A four-state model of the inverse-distance sum at O in cis-HOPO, bounded by hand

HOPO is a chain H–O–P–O′ with dihedral angle τ (0° is cis), with z pointing from O to P and H in the yz plane on the +y side. It has O–H = 0.98 Å, O–P = 1.64 Å, O′–P = 1.49 Å, ∠HOP = 113°, ∠O′PO = 110° and τ = 0°. Take the Coulomb Hamiltonian Ĥ of 18 electrons (14 more are frozen) in 11 orbitals: 7a′² 8a′² 9a′² 10a′² 11a′² 2a″² 12a′² 3a″² 13a′² of Hartree–Fock (RHF) in cc-pVDZ, and the lowest 2 of the 4 virtual combinations closest to the STO-3G space. A is the inverse-distance sum at O, Σ1/r over the active electrons, with r measured from the O nucleus (in a₀⁻¹).

Keep only the RHF determinant Φ and the normalized parts 3a″² → 4a″² of ĤΦ, 2a″ → 4a″ of AΦ and 3a″ 13a′ → 4a″ 14a′ of ĤΦ. In that order, rounding defines a finite model. With rows separated by semicolons, the energy above Φ's, in 0.01 Eh, is
H = [0, 10, 0, 8; 10, 80, −11, 7; 0, −11, 50, −8; 8, 7, −8, 101],
and A = 10.3948 + 0.01B, with
B = [0, 0, 24, 0; 0, −9, 0, 0; 24, 0, −47, 0; 0, 0, 0, 24].
Enclose ⟨B⟩ in the lowest eigenvector ψ of H, whose eigenvalue is E₀. Bounds are rounded outwards.

The bounds on s² and 2sΔ, and the second proof's energy U, are rounded up before they are used. Widths and the percentage come from the printed numbers.

Without its first row and column, H has Gershgorin discs that start at 80 − 11 − 7 = 62, 50 − 11 − 8 = 31 and 101 − 7 − 8 = 86. By interlacing, its second eigenvalue is at least β = 31. The discs of B give −71 ≤ B ≤ 24. A trial vector with mean energy U and variance σ² is within an angle of ψ whose sine s obeys s² ≤ σ²/(σ² + (β − U)²). If B has mean b and variance Δ² in it, splitting ψ along and across it gives b − 2sΔ − s²(b + 71) ≤ ⟨B⟩ ≤ b + 2sΔ + s²(24 − b).

Φ itself has U = b = 0, σ² = 10² + 8² = 164 and Δ² = 24² = 576. So s² ≤ 164/(164 + 31²) ≈ 0.146, 2sΔ ≤ 18.4, and ⟨B⟩ lies in [−29, 22].

First-order perturbation theory gives (1, −10/80, 0/50, −8/101), and 20 times that rounds to v = (20, −2, 0, −2). Then v·v = 408, Hv = (−36, 26, 38, −56) and Bv = (0, 18, 480, −48), so U = −660/408 ≈ −1.6176, σ² = 6552/408 − U² ≈ 13.442, b = 60/408 ≈ 0.147 and Δ² = 233028/408 − b² ≈ 571.1. So s² ≤ 13.442/(13.442 + 32.618²) ≈ 0.0125, 2sΔ ≤ 5.35, and ⟨B⟩ lies in [−7, 6].

Correcting each entry but the first by its residual over H_ii − U gives (20, −2 − 22.8/81.6, −38/51.6, −2 + 59.2/102.6), and 5 times that rounds to v = (100, −11, −4, −7). Then v·v = 10186, Hv = (−166, 115, −23, 48) and Bv = (−96, 99, 2588, −168), so U = −18109/10186 ≈ −1.77783, σ² = 43614/10186 − U² ≈ 1.1211, b = −19865/10186 ≈ −1.950 and Δ² = 6744985/10186 − b² ≈ 658.4. So s² ≤ 1.1211/(1.1211 + 32.778²) ≈ 0.00105, 2sΔ ≤ 1.67, and ⟨B⟩ lies in [−3.7, −0.2].

A second proof needs no gap. If H + λB − L is positive, its mean in ψ gives λ⟨B⟩ ≥ L − E₀ ≥ L − U, with U = −1.777 from the last v. Each L is just under the lowest eigenvalue of H + λB, found numerically, at the best of 12 round λ of each sign. For λ = 0.02 and L = −1.832 that matrix is [1.832, 10, 0.48, 8; 10, 81.652, −11, 7; 0.48, −11, 50.892, −8; 8, 7, −8, 103.312]. Eliminating from the last row up, exactly but shown rounded, leaves [1.2125, 9.458, 1.0995; 9.458, 81.1777, −10.458; 1.0995, −10.458, 50.2725], then [1.1885, 9.6867; 9.6867, 79.0022], and finally 1.1885 − 9.6867²/79.0022 ≈ 0.0008. All pivots are positive, so ⟨B⟩ ≥ (−1.832 + 1.777)/0.02 = −2.75.

For λ = −0.05 and L = −1.732 that matrix is [1.732, 10, −1.2, 8; 10, 82.182, −11, 7; −1.2, −11, 54.082, −8; 8, 7, −8, 101.532]. Eliminating from the last row up, exactly but shown rounded, leaves [1.1017, 9.4484, −0.5697; 9.4484, 81.6994, −10.4484; −0.5697, −10.4484, 53.4517], then [1.0956, 9.3371; 9.3371, 79.657], and finally 1.0956 − 9.3371²/79.657 ≈ 0.001. All pivots are positive, so ⟨B⟩ ≤ (−1.732 + 1.777)/(−0.05) = −0.9.

The second proof's interval is 1.9 times narrower than the first proof's best. Together they put ⟨B⟩ in [−2.75, −0.9], and this model's ⟨A⟩ in [10.3673, 10.3858] a₀⁻¹. Diagonalization (uncertified) gives E₀ = −1.790, a second eigenvalue of 46.1 against β = 31, and ⟨B⟩ = −1.803, of whose size the width is 103%. With all ¹A′ states of these orbitals, ⟨A⟩ would be 10.382; the bounds cover neither the truncation nor the rounding.